When does the tail (r² − 1)²/r¹⁰ outside a hard core first bind in the s wave? Pointwise and averaged bounds

Take H = −∇² − g v(r) (ħ = 1, mass ½) in the continuum in three dimensions, with v(r) = (r² − 1)²/r¹⁰ outside a hard core at r = 1, where the wavefunction vanishes. Bound states with ℓ = 0 appear at g = g₁, g₂, …. Write the radial function at zero energy as f/r, and bound g₁ by iterating from f₀ = 1. Compare the start 1 − 1/r, and the case of ℓ = 1.

Bounds are rounded outwards (lower ones down, upper ones up), and Temple's parameter ρ is rounded down. Errors and gaps come from the printed numbers.

Let h = Gf be the bounded solution of −h″ = v f with h(1) = 0. G has a positive kernel and eigenvalues 1/gⱼ, so g₁ lies between the extremes of f/Gf for any positive f (Collatz–Wielandt). Put fₙ₊₁ = Gfₙ.

v f₀ = 1/r⁶ − 2/r⁸ + 1/r¹⁰
f₁ = 41/2520 − 1/(20r⁴) + 1/(21r⁶) − 1/(72r⁸)
f₀/f₁ has its minimum 1/(41/2520) = 2520/41 ≈ 61.463 at r = ∞, and diverges at r = 1. Indeed f₀ − (2520/41)f₁ = z⁴(126 − 120z² + 35z⁴)/41 ≥ 0, with z = 1/r. Then f₂, f₃ and f₄ are found in the same way, but not written out.

G is symmetric, so aᵢ₊ⱼ = ∫₁^∞ v fᵢ fⱼ dr depends only on i + j, and each aₖ/aₖ₊₁ is a Rayleigh quotient above g₁.
a₀ = 1/5 − 2/7 + 1/9 = 8/315 ≈ 0.02539683
a₁ = 41/12600 − 41/8820 − 17/4536 + 31/2310 − 401/32760 + 19/3780 − 1/1224 = 59456/241215975 ≈ 0.0002464845, a₀/a₁ = 765765/7432 ≈ 103.0362
a₂ ≈ 2.7553824×10⁻⁶, a₁/a₂ = 127881495/1429552 ≈ 89.45564
a₃ ≈ 3.1339155×10⁻⁸, a₂/a₃ ≈ 87.92140
a₄ ≈ 3.5743962×10⁻¹⁰, a₃/a₄ ≈ 87.67678

Temple's inequality needs a number ρ ≤ g₂. Here Tr G = ∫₁^∞ r v (1 − 1/r) dr = 41/2520 ≈ 0.016270, so g₁ ≤ a₁/a₂ ≤ 89.46 gives g₂ ≥ 1/(41/2520 − 1/89.46) ≥ 196. With ρ = 196, g₁ ≥ (ρaₖ₊₁ − aₖ)/(ρaₖ₊₂ − aₖ₊₁) if the numerator is positive, and k = 0 gives about 0.0229141/0.000293570. The row for fₙ gives the extremes of fₙ₋₁/fₙ, and then Temple's lower and Rayleigh's upper bound from the unrounded moments up to a₂ₙ, each pair with its relative gap.

iterate | least ratio | greatest | gap/g₁ | Temple | Rayleigh | gap/g₁
f₁ | 61.4 | none | open | 78.0 | 89.5 | 13%
f₂ | 81.2 | 103.1 | 25% | 87.47 | 87.677 | 0.24%
f₃ | 86.2 | 89.5 | 3.8% | 87.6204 | 87.6266 | 0.0071%
f₄ | 87.36 | 87.93 | 0.65% | 87.62473 | 87.624937 | 0.00024%

A validated node count gives 87.6248805 < g₁ < 87.6248806, and g₂ ≈ 480.4. Measured from the middle of that interval, the last step divided the least ratio's error by 5.4 and Rayleigh's by 30. Knowing g₂ ≥ 480 would raise Temple's bound at f₂ to 87.6221, and cut its error from 0.18% to 0.0032%.

Starting instead from f₀ = 1 − 1/r:
v f₀ = 1/r⁶ − 1/r⁷ − 2/r⁸ + 2/r⁹ + 1/r¹⁰ − 1/r¹¹
f₁ = 19/2520 − 1/(20r⁴) + 1/(30r⁵) + 1/(21r⁶) − 1/(28r⁷) − 1/(72r⁸) + 1/(90r⁹)
f₀/f₁ has an interior minimum just above 84 at r ≈ 1.8, and has its maximum 1/(19/2520) = 2520/19 ≈ 132.63 at r = ∞. Then f₂ is found in the same way, but not written out.
a₀ = 1/5 − 1/3 − 1/7 + 1/2 − 1/9 − 1/5 + 1/11 = 5/1386 ≈ 0.003607504
a₁ ≈ 0.000041039187, a₀/a₁ = 40698000/462983 ≈ 87.90388
a₂ ≈ 4.6822493×10⁻⁷, a₁/a₂ ≈ 87.64844
So a₁/a₂ gives g₁ ≤ 87.649, an error of 0.028% instead of 2.1%, and f₁/f₂ lies between 87.24 and 89.3, a gap of 2.4% instead of 25%.

For ℓ = 1, the radial function is f/r², −h″ + 2h′/r = v f with h(1) = 0, and aᵢ₊ⱼ = ∫₁^∞ v fᵢ fⱼ dr/r². From f₀ = 1:
v f₀ = 1/r⁶ − 2/r⁸ + 1/r¹⁰
f₁ = 167/16632 − 1/(28r⁴) + 1/(27r⁶) − 1/(88r⁸)
f₀/f₁ has its minimum 1/(167/16632) = 16632/167 ≈ 99.593 at r = ∞, and diverges at r = 1. Then f₂ is found in the same way, but not written out.
a₀ = 1/7 − 2/9 + 1/11 = 8/693 ≈ 0.01154401
a₁ = 167/116424 − 167/74844 − 61/26136 + 41/4914 − 403/49896 + 71/20196 − 1/1672 = 322624/6049696653 ≈ 0.00005332895, a₀/a₁ = 8729721/40328 ≈ 216.4680
a₂ ≈ 3.0528245×10⁻⁷, a₁/a₂ ≈ 174.6873
a₃ ≈ 1.8114676×10⁻⁹, a₂/a₃ ≈ 168.5277
a₄ ≈ 1.0834717×10⁻¹¹, a₃/a₄ ≈ 167.1910
Tr G = 167/16632 ≈ 0.010041 and g₁ ≤ a₁/a₂ ≤ 174.7 allow ρ = 231. Temple's quotient at f₂ is about (1.13167×10⁻⁷)/(6.91352×10⁻¹⁰), so the moments give 163.6 ≤ g₁ ≤ 167.20, while f₁/f₂ lies between 143 and 217. These gaps are 2.2% and 44% of the node count's g₁ ≈ 166.8.